Glauber dynamics of the Ising antiferromagnet in a field on the dice lattice

Every site of the dice lattice (each hub site has 6 neighbours; each rim site has 3 neighbours) has a spin + or −. A configuration's weight has a factor 3/5 per bond with equal spins and 5 per +. At rate 1 each site is redrawn given the rest. Bound the generator's least nonzero decay rate Δ, for all large periodic systems whose sides are multiples of 6 cells.

All bounds and ranges are rounded outwards (lower limits down, upper ones up). The percentage width comes from the printed bounds.

Dobrushin's bound. A one-site difference between two coupled copies heals at rate 1. It spreads to a neighbour no faster than its influence, the total variation by which it changes that neighbour's law. So Δ ≥ 1 − Σ influence. Throughout, outside neighbours are treated as independent, even if shared or adjacent, which only adds cases. A site's law, as one neighbour (the partner) changes, with one row for each value of its odds:
other neighbours | odds +:− without the partner | P(+) if the partner is +, − | influence (decimals rounded up)
hub site:
+++++ | 243:625 | 729/3854, 81/206 | 0.2041
++++− | 27:25 | 81/206, 9/14 | 180/721
+++−− | 3:1 | 9/14, 5/6 | 4/21
++−−− | 25:3 | 5/6, 125/134 | 20/201
+−−−− | 625:27 | 125/134, 3125/3206 | 0.0419
−−−−− | 15625:243 | 3125/3206, 78125/78854 | 0.0161
rim site:
++ | 9:5 | 27/52, 3/4 | 3/13
+− | 5:1 | 3/4, 25/28 | 1/7
−− | 125:9 | 25/28, 625/652 | 75/1141
Here weighting hub and rim sites 4:3 multiplies each term by the neighbour's weight over the site's, and 1 − max((9/2)·3/13, 4·180/721) is −1/26, so it fails.

Pairs. Minus the generator is a sum H of projectors hₓ = 1 − (conditional average over site x), which commute unless adjacent, so H² ≥ H + Σ{h,h′} over bonds. Also {h,h′} ≥ −c(th + h′/t) for any t > 0, with c the two sites' maximal correlation given the rest. The largest distinct values:
their odds without each other | joint weights | c²
243:625, 9:5 | [[2187,2025], [9375,3125]] | 0.04709
243:625, 5:1 | [[729,243], [3125,375]] | 0.02915
27:25, 9:5 | [[243,225], [375,125]] | 54000²/(468·500·618·350) = 0.05761
27:25, 5:1 | [[81,27], [125,15]] | 2160²/(108·140·206·42) = 0.03566
3:1, 9:5 | [[27,25], [15,5]] | 240²/(52·20·42·30) = 4/91
3:1, 5:1 | [[45,15], [25,3]] | 240²/(60·28·70·18) = 4/147
So c ≤ 0.2401. Then weighting hub and rim sites 7:5 multiplies each term by the neighbour's weight over the site's, and 1 − max((30/7)·0.2401, (21/5)·0.2401) is about −0.029, so it fails.

The coefficient of h may depend on the other sites, which h leaves alone. An exact check shows {h,h′} + ah + a′h′ ≥ 0 with these a, listed by the site's odds without its partner, for partner +, −:
hub site: 243:625 → 0.138, 0.085; 27:25 → 0.148, 0.179; 3:1 → 0.117, 0.215; 25:3 → 0.06, 0.194; 625:27 → 0.025, 0.164; 15625:243 → 0.007, 0.138
rim site: 9:5 → 0.275, 0.48; 5:1 → 0.173, 0.37; 125:9 → 0.086, 0.275
Over its bonds, a site's a add up, for example, to 6·0.138 = 0.828 amid ++++++ (hub); 0.085 + 5·0.148 = 0.825 amid +++++− (hub); 2·0.179 + 4·0.117 = 0.826 amid ++++−− (hub); 3·0.215 + 3·0.06 = 0.825 amid +++−−− (hub); 3·0.275 = 0.825 amid +++ (rim); 0.48 + 2·0.173 = 0.826 amid ++− (rim); 2·0.37 + 0.086 = 0.826 amid +−− (rim). The largest possible sum is 0.828, so Δ ≥ 0.172.

Clusters. A semidefinite program shares the products in H² among the bonds and the connected sets of k sites, so that each set's Σb{h,h′} + Σah is ≥ 0 for every boundary. Then Δ ≥ 1 − Σa, summed over the sets that contain a site.
k | shapes | boundary cases | Δ ≥ (each a constant) | Δ ≥ (each a depends on the neighbours) | unknowns in the latter | seconds
2 | 1 | 18 | fails (≈ −0.018) | 0.176 | 18 | 0.07
3 | 2 | 90 | 0.0895 | 0.209 | 61 | 0.2
4 | 4 | 339 | 0.198 | 0.236 | 136 | 5
Without the positive products of non-neighbours, k = 4 gives 0.196.

Upper bound. Δ ≤ ⟨H²⟩/⟨H⟩ for any test function. Take Σεₓuₓ, with u = 1, −1 on +, − and ε alternating in sign, of size 4:3 on hub and rim sites. With dₓ = hₓuₓ, the ratio is 1 + 2Σ_bonds Re(ε*ε′)⟨dd′⟩/Σ_sites |ε|²⟨d²⟩. Each average lies between its extremes over all boundary conditions of a surrounding patch:
patch | ⟨d²⟩ hub | ⟨d²⟩ rim | ⟨dd′⟩ | Δ ≤
9 sites (0.04 s) | 0.659 to 0.804 | 0.354 to 0.908 | 0.074 to 0.18 | 0.636
14 sites (0.08 s) | 0.677 to 0.786 | 0.376 to 0.756 | 0.08 to 0.17 | 0.561
20 sites (2 s) | 0.719 to 0.78 | 0.414 to 0.655 | 0.087 to 0.125 | 0.484
Per cell, the last is 1 + (−144·0.087)/(16·0.78 + 18·0.655). So 0.236 ≤ Δ ≤ 0.484, a width of 51% of the upper bound.